Extended Bose–Hubbard model on the checkerboard lattice at filling 1

Each site of the infinite checkerboard lattice (a square lattice with both diagonals in every second square) holds any number of bosons, n = b†b. A site has 4 square bonds and 2 diagonal bonds.
H = −Σ_square K_ij − ¼ Σ_diagonal K_ij + (2/3) Σ_square n_i n_j + (1/6) Σ_diagonal n_i n_j + Σ u_i, with K_ij = b_i†b_j + h.c. and u = 6n(n − 1).
Bound e, the lowest energy per site at mean density ⟨n⟩ = 1.

Bounds and percentage ranges are rounded outwards (lower ends down, upper ends up). Gaps and other percentages come from the printed numbers.

Anderson's bound writes H as a sum of overlapping cluster Hamiltonians h, each at least its lowest level. A chemical potential handles the density: replacing u by v = u − 2n shifts e by −2. Each h conserves N = Σ n, so small N can be diagonalized (levels at or near the minimum are rounded down, to certified floors). For the tail of large N, h is bounded by a sum of one-site floors, since ±K_ij ≤ n_i + n_j, and n_i n_j ≥ 0.
A square bond has h = −K₁₂ + (2/3)n₁n₂ + (2/9)(v₁ + v₂). On |1, 1⟩, |2, 0⟩ (symmetrized) it is [−2/9, −2; −2, 16/9]. For N = 0…3 the lowest levels are 0, −1.444, −1.4583, 0.203. For whole n the floor is (4/3)n² − (25/9)n ≥ 2n − 38/9 on each end, so h ≥ 2N − 76/9, which is at least −0.4445 from N = 4 on.
A diagonal bond has 1/4 times the h of a square bond.
So e ≥ 2 + 2 × (−1.4583) − 0.3646 ≥ −1.282.

For the star of bonds around a site, let h be 0.6u − 3.77n at the centre, plus the mean of 0.37u − 2.33n − 2K + (4/3)n n_centre over its 4 square neighbours, plus the mean of 0.03u − 0.19n − 0.25K + (1/6)n n_centre over its 2 diagonal neighbours. For N = 0…10 the lowest levels are 0, −4.065, −4.969, −5.609, −6.035, −6.257, −6.348, −6.3757, −6.321, −6.194, −5.996, and none is below −5.724 from there to N = 22. For whole n the floor is 3.6n² − 9.62n ≥ n − 7.02 on the centre, 0.555n² − 1.6375n ≥ n − 3.055 on each of 4 tips and 0.09n² − 0.31n ≥ n − 4.76 on each of 2 tips, so h ≥ N − 28.76, which is at least −5.76 from N = 23 on. The stars add up to H with u replaced by u − 6.29n, so e ≥ 6.29 − 6.3757 ≥ −0.086.

Trial states bound e from above. The best Gutzwiller product of one-site states that was found has probabilities P(0), P(1), … ≈ 0.160, 0.687, 0.147, 0.006, <0.001, … with |⟨b⟩| = 0.83. From its unrounded amplitudes, on-site energy 1.9903, neighbours' interaction 1.5 and hopping −3.13 give e ≤ 0.361. Products of clusters of 2 sites, holding 1/4 of the square bonds, give 0.321. Those of 3 sites, holding 1/3 of the square bonds and 1/3 of the diagonal bonds, give 0.304. Those of 4 sites, holding 1/2 of the square bonds and 1/2 of the diagonal bonds, give 0.269.

In the table, a cluster's bonds first have equal weights within a class, each with its share of its ends. Then each u, n, K_ij and n_i n_j gets its own weight. The chemical potential is optimized for every entry. Sectors up to the listed N (lower for a row's smaller clusters) are certified one by one, on symmetric states, which hold the lowest level by Perron–Frobenius. A star's rim is the bonds among its tips. A 4-clique is four mutually bonded sites. Gaps from the reweighted bounds to 0.269 are relative to T = 3.16, the size of the hopping energy in the cluster product.
clusters | sites | N ≤ | states in the largest sector | e ≥ (equal) | e ≥ (reweighted) | gap | seconds
bonds | 2, 2 | 24 | 13 | −1.282 | −1.282 | 49% | 0.1
triangles | 3 | 7 | 20 | −0.682 | −0.653 | 29% | 0.07
4-rings + diagonal bonds | 4, 2 | 8 | 29 | −0.556 | −0.556 | 26% | 0.06
4-cliques | 4 | 8 | 29 | −0.417 | −0.417 | 22% | 0.03
stars | 7 | 28 | 51255 | −0.117 | −0.086 | 11% | 87
stars with their rims | 7 | 17 | 16597 | −0.189 | −0.080 | 11% | 6

Once averaged over the lattice's symmetries, a state has the same ⟨n⟩, ⟨u⟩ and ⟨K⟩ throughout each class, and reweighting exploits that. The optimum of the equally weighted stars with their rims has these uncertified averages:
part | averages | its best share of the class's u or K
α: 1 site of degree 6 | ⟨n⟩ = 1.00, ⟨u⟩ = 1.88 | 0.55
β: 4 sites of degree 3 | ⟨n⟩ = 1.00, ⟨u⟩ = 1.70 | 0.38
γ: 2 sites of degree 3 | ⟨n⟩ = 1.00, ⟨u⟩ = 1.78 | 0.07
4 square bonds α–β | ⟨K⟩ = 1.42 | 0.90
2 diagonal bonds α–γ | ⟨K⟩ = 1.32 | 1.00
2 diagonal bonds β–β | ⟨K⟩ = 1.42 | <0.01
4 square bonds β–γ | ⟨K⟩ = 1.56 | 0.10
After reweighting, ⟨u⟩ = 1.83 to 1.84 on sites, ⟨K⟩ = 1.49 on square bonds and ⟨K⟩ = 1.37 to 1.45 on diagonal bonds. Leaving the weights of n, of u or of the bonds unoptimized gives −0.108, −0.160 or −0.187. With all weights free, also making equivalent sites agree on every P(n) up to n = 4 adds nothing visible. Thus −0.080 ≤ e ≤ 0.269, and the Gutzwiller bound is too high by 2.9% to 14% of T.

With the hopping scaled by s, using reweighted 4-cliques:
s | e ≥ | Gutzwiller e ≤ | its largest |⟨b⟩|
1/4 | 1.392 | 1.500 | 0
1/2 | 1.026 | 1.487 | 0.37
3/4 | 0.395 | 1.066 | 0.73
5/4 | −1.331 | −0.472 | 0.88
3/2 | −2.304 | −1.376 | 0.91
2 | −4.343 | −3.307 | 0.94
As e is concave in s, the true hopping energy at s = 1 is at least (−4.343 − 0.269)/1 = −4.612 and at most (0.269 − 1.026)/0.5 = −1.514.